Building a superpotential for a spiked oscillator, one function at a time

In the continuum in three dimensions, H = −∇² + V(r) (ħ = 1, mass ½), with V(r) = r² + 100/r⁴. Bound the lowest level E with ℓ = 0 and with ℓ = 1 by factorizing H. Errors are relative to the kinetic energy.

Bounds are rounded outwards (lower ones down, upper ones up). Errors come from the printed numbers, unless stated otherwise; those marked "under" are worst cases, rounded up.

For ℓ = 0 and any φ(r), let A = d/dr − 1/r + φ. On reduced radial functions H = A†A + L, where L = V + φ′ + 2φ/r − φ², so E ≥ inf L (Barta), as A†A ≥ 0. If the solution of Au = 0 has a finite norm and energy, it gives the upper bound ⟨L⟩. Maximizing inf L is a convex problem. Of 34 candidate terms, each step adds the one that does best and can be rounded and proved in interval arithmetic, with near ties going to the shorter formula. A few of the others, picked by rank, are compared with it, using unrounded and uncertified optima. The tables give each step's bounds, L at a few radii, and the time to round and prove the lower bound. Errors are measured from the middle of the node count's interval.

1. Alone, r leaves an error of 168%. Using r/√(100 + r²) instead would make it about the same, and using r/(100 + r²) instead would make it about the same. With φ = 0.3r, L = 100/r⁴ + 0.9 + 0.91r² ≥ 9.13, tightest at r ≈ 2.5.
2. Adding 1/r² removes 87% of the error. That gain would be 94% as large with r e^(−2r), 82% with 1/(0.5 + r) and 21% with √r. With φ = 0.76r − 10/r², L = 15.2/r + 2.28 + 0.4224r² ≥ 10.98, tightest at r ≈ 2.6. Here u = r exp(−10/r − 0.38r²).
3. Adding 1/(5 + r) removes 99% of the error. That gain would be 99.9% as large with e^(−0.2r), 93% with r e^(−0.25r²) and 44% with √r. With φ = r − 9.52/r² − 5.4/(5 + r), L = 9.3696/r⁴ + 19.04/r + 3 − 102.816/(r²(5 + r)) − 10.8/(r(5 + r)) + 10.8r/(5 + r) − 23.76/(5 + r)² ≥ 11.2629, tightest at r ≈ 2.0 and 2.9.
4. Adding r e^(−0.5r) removes 91% of the error. That gain would be 46% as large with r/(4 + r²). With φ = 0.9836r − 9.804/r² − 3.06/(5 + r) − 0.31527r e^(−0.5r), φ′ = 0.9836 + 19.608/r³ + 3.06/(5 + r)² + 0.157635(r − 2)e^(−0.5r) and L ≥ 11.26489, tightest at r ≈ 1.9, 2.6 and 3.9.
5. Adding e^(−2r) removes 71% of the error. That gain would be 98% as large with r e^(−2r). With φ = 0.9758r − 10/r² − 2.31/(5 + r) − 0.3904r e^(−0.5r) + 0.6826e^(−2r), φ′ = 0.9758 + 20/r³ + 2.31/(5 + r)² + 0.1952(r − 2)e^(−0.5r) − 1.3652e^(−2r) and L ≥ 11.265026, tightest at r ≈ 1.8, 2.5 and 3.4.

A validated node count gives 11.26508043 < E < 11.26508044, with a kinetic energy near 1.27.
step | lower | error | upper | error | L(2) | L(2.2) | L(2.6) | L(3.1) | L(4) | time
1 | 9.13 | 168% | ∞ | – | 10.79 | 9.57 | 9.24 | 10.73 | 15.85 | 8 ms
2 | 10.98 | 22% | 11.284 | 1.5% | 11.57 | 11.23 | 10.98 | 11.24 | 12.84 | 20 ms
3 | 11.2629 | 0.17% | 11.2650858 | 0.00042% | 11.2630 | 11.2640 | 11.2637 | 11.2636 | 11.2893 | 0.1 s
4 | 11.26489 | 0.015% | 11.26508058 | 0.000011% | 11.26495 | 11.26502 | 11.26490 | 11.26506 | 11.26492 | 80 ms
5 | 11.265026 | 0.0043% | 11.265080441 | under 9×10⁻⁷% | 11.265073 | 11.265056 | 11.265038 | 11.265058 | 11.26656 | 0.1 s

Refitting without one term multiplies the final unrounded error by 23000 (r), 5300 (1/r²), 330 (1/(5 + r)), 42 (r e^(−0.5r)) and 3.5 (e^(−2r)). At step 5 the dual optimum (uncertified), the lowest-energy distribution that these terms can't rule out, puts probabilities 0.11, 0.64 and 0.25 at r ≈ 1.80, 2.49 and 3.32. Its ⟨r⟩ ≈ 2.62 and ⟨V⟩ ≈ 10.0 compare with the true 2.62 and 10.0.

For ℓ = 1, L = V + φ′ + 4φ/r − φ².

1. Alone, r leaves an error of 113%. Using r/√(100 + r²) instead would make it about the same, and using r/(100 + r²) instead would make it about the same. With φ = 0.4r, L = 100/r⁴ + 2 + 0.84r² ≥ 9.8, tightest at r ≈ 2.5. Here u = r² exp(−0.2r²).
2. Adding 1/r² removes 93% of the error. That gain would be 88% as large with r e^(−2r). With φ = 0.85r − 9.49/r², L = 9.9399/r⁴ − 18.98/r³ + 16.133/r + 4.25 + 0.2775r² ≥ 11.46, tightest at r ≈ 2.6. Here u = r² exp(−9.49/r − 0.425r²).
3. Adding r e^(−0.5r) removes 99% of the error. That gain would be 98% as large with e^(−0.1r). With φ = 0.96r − 9.19/r² − 0.4531r e^(−0.5r), L = 15.5439/r⁴ − 18.38/r³ + 17.6448/r + 4.8 + 0.0784r² − 8.327978e^(−0.5r)/r − 2.2655e^(−0.5r) + 0.22655r e^(−0.5r) + 0.869952r²e^(−0.5r) − 0.20529961r²e^(−r) ≥ 11.5801, tightest at r ≈ 2.1 and 3.0.

A validated node count gives 11.58161778 < E < 11.58161779, with a kinetic energy near 1.57.
step | lower | error | upper | error | L(2) | L(2.2) | L(2.6) | L(3.1) | L(4) | time
1 | 9.8 | 113% | 28.6 | 1080% | 11.61 | 10.33 | 9.87 | 11.16 | 15.83 | 5 ms
2 | 11.46 | 7.7% | 11.5853 | 0.23% | 11.68 | 11.57 | 11.47 | 11.59 | 12.47 | 20 ms
3 | 11.5801 | 0.097% | 11.5816219 | 0.00026% | 11.5804 | 11.5804 | 11.5807 | 11.5802 | 11.5970 | 40 ms

At step 3 the dual optimum (uncertified), the lowest-energy distribution that these terms can't rule out, puts probabilities 0.39 and 0.61 at r ≈ 2.08 and 3.00. Its ⟨r⟩ ≈ 2.64 and ⟨V⟩ ≈ 10.0 compare with the true 2.64 and 10.0.

These factorizations alone put the excitation energy between 0.3150 and 0.3166.